Orientation of HBeI in 500 kV/cm

Treat HBeI as a rigid linear rotor with B = 9.917 GHz. A static field of 500 kV/cm acts on its dipole of 0.05 D (B3LYP/def2-TZVPPD). The coupling is 0.5034 GHz per D·kV/cm. In units of B, rounded, with constants dropped and nuclear spin ignored,

H = J² − 1.27 cos θ,

where θ is the angle between axis and field. The angular momentum J has projection M = 0 on the field. Bound the lowest energy E in this sector, and its ⟨cos θ⟩. All claims are about this model, not about experiment.

Bounds, including derived ones and the tabulated min U and max U, are rounded outwards (lower ones down, upper ones up). Slacks come from the printed numbers.

Put c = cos θ and write the state's θ dependence as f(c). Then H takes f to −(1 − c²)f″ + 2cf′ + (−1.27c)f. Dropping the derivatives gives E ≥ −1.27, from c = 1. The field-free state f = 1 has ⟨c⟩ = 0 and ⟨c²⟩ = 1/3, so E ≤ 0.0000.

For f = exp(∫W dc) the local energy is

U = −1.27c + 2cW − (1 − c²)(W′ + W²),

and Barta's inequalities put E between its least and greatest values on [−1, 1]. The least is concave in W, so finding a good polynomial W is a convex problem.

W = 0.52 gives U = −0.2704 − 0.23c + 0.2704c², with minimum −0.3193 at c = 0.43.

W = 0.584 − 0.0797c gives U ≈ −0.26136 − 0.00891c + 0.0956c² − 0.09309c³ + 0.00635c⁴, with minima −0.2616 at c = 0.05 and −0.2614 at c = 1.

W = 0.5972 − 0.109c + 0.024c² gives U ≈ −0.247648 + 0.00659c − 0.010899c² − 0.028958c³ + 0.039971c⁴ − 0.005232c⁵ + 0.000576c⁶, with minima −0.24949 at c = −0.31 and −0.24956 at c = 0.73.

In the table, Ritz's upper bound uses a polynomial f of one degree more than W. Degree 25 gives E ≤ −0.24688595, which is 0.247 below the field-free state's energy. Slack is the distance from min U up to that bound, relative to 0.247. The moments are those of the dual optimum, an uncertified distribution on the lowest points of U.

degree of W | min U | slack | max U | Ritz | ⟨c⟩ | ⟨c²⟩ | time
0 | −0.320 | 30% | 0.23 | −0.2400 | 0.426 | 0.181 | 30 ms
1 | −0.262 | 6.1% | −0.05 | −0.246847 | 0.379 | 0.347 | 50 ms
2 | −0.2496 | 1.1% | −0.190 | −0.24688588 | 0.365 | 0.373 | 60 ms
3 | −0.24748 | 0.24% | −0.230 | −0.24688595 | 0.361 | 0.378 | 90 ms
5 | −0.246908 | 0.0089% | −0.24598 | −0.24688595 | 0.360 | 0.380 | 100 ms
7 | −0.24688665 | 0.00028% | −0.246847 | −0.24688595 | 0.360 | 0.380 | 200 ms

The state of degree 25 has ⟨c⟩ = 0.360 and ⟨c²⟩ = 0.380. Altogether −0.24688665 ≤ E ≤ −0.24688595, or about −2.448 GHz for HBeI. Ritz's bound is at least as close as Barta's in every row. The constant W = 1.27/2 would make U flat, and the bound exact, if the cos²θ coupling were W² ≈ 0.403 in place of 0.

E is concave in the coupling x = 1.27 of cos θ, with slope −⟨cos θ⟩. Lower bounds on either side (each from its own W), with the Ritz bound at x (rounded up), therefore enclose the slope. W of degree 0 gives E ≥ −0.02 at x = 0.27 and E ≥ −0.82 at 2.27, so (−0.02 + 0.24)/1 ≤ ⟨cos θ⟩ ≤ (−0.24 + 0.82)/1, or 0.22 ≤ ⟨cos θ⟩ ≤ 0.58. W of degree 1 gives E ≥ −0.158 at x = 0.97 and E ≥ −0.384 at 1.57, so (−0.158 + 0.246)/0.3 ≤ ⟨cos θ⟩ ≤ (−0.246 + 0.384)/0.3, or 0.29 ≤ ⟨cos θ⟩ ≤ 0.46. W of degree 7 gives E ≥ −0.243298 at x = 1.26 and E ≥ −0.250497 at 1.28, so (−0.243298 + 0.246885)/0.01 ≤ ⟨cos θ⟩ ≤ (−0.246885 + 0.250497)/0.01, or 0.3587 ≤ ⟨cos θ⟩ ≤ 0.3612. The mean dipole of HBeI along the field is between 0.01793 and 0.01806 D.

Gaps and ratios use the printed bounds unless stated. Intermediate decimals and uncertified values are each rounded from full precision. The final lower bound is the table's at degree 7.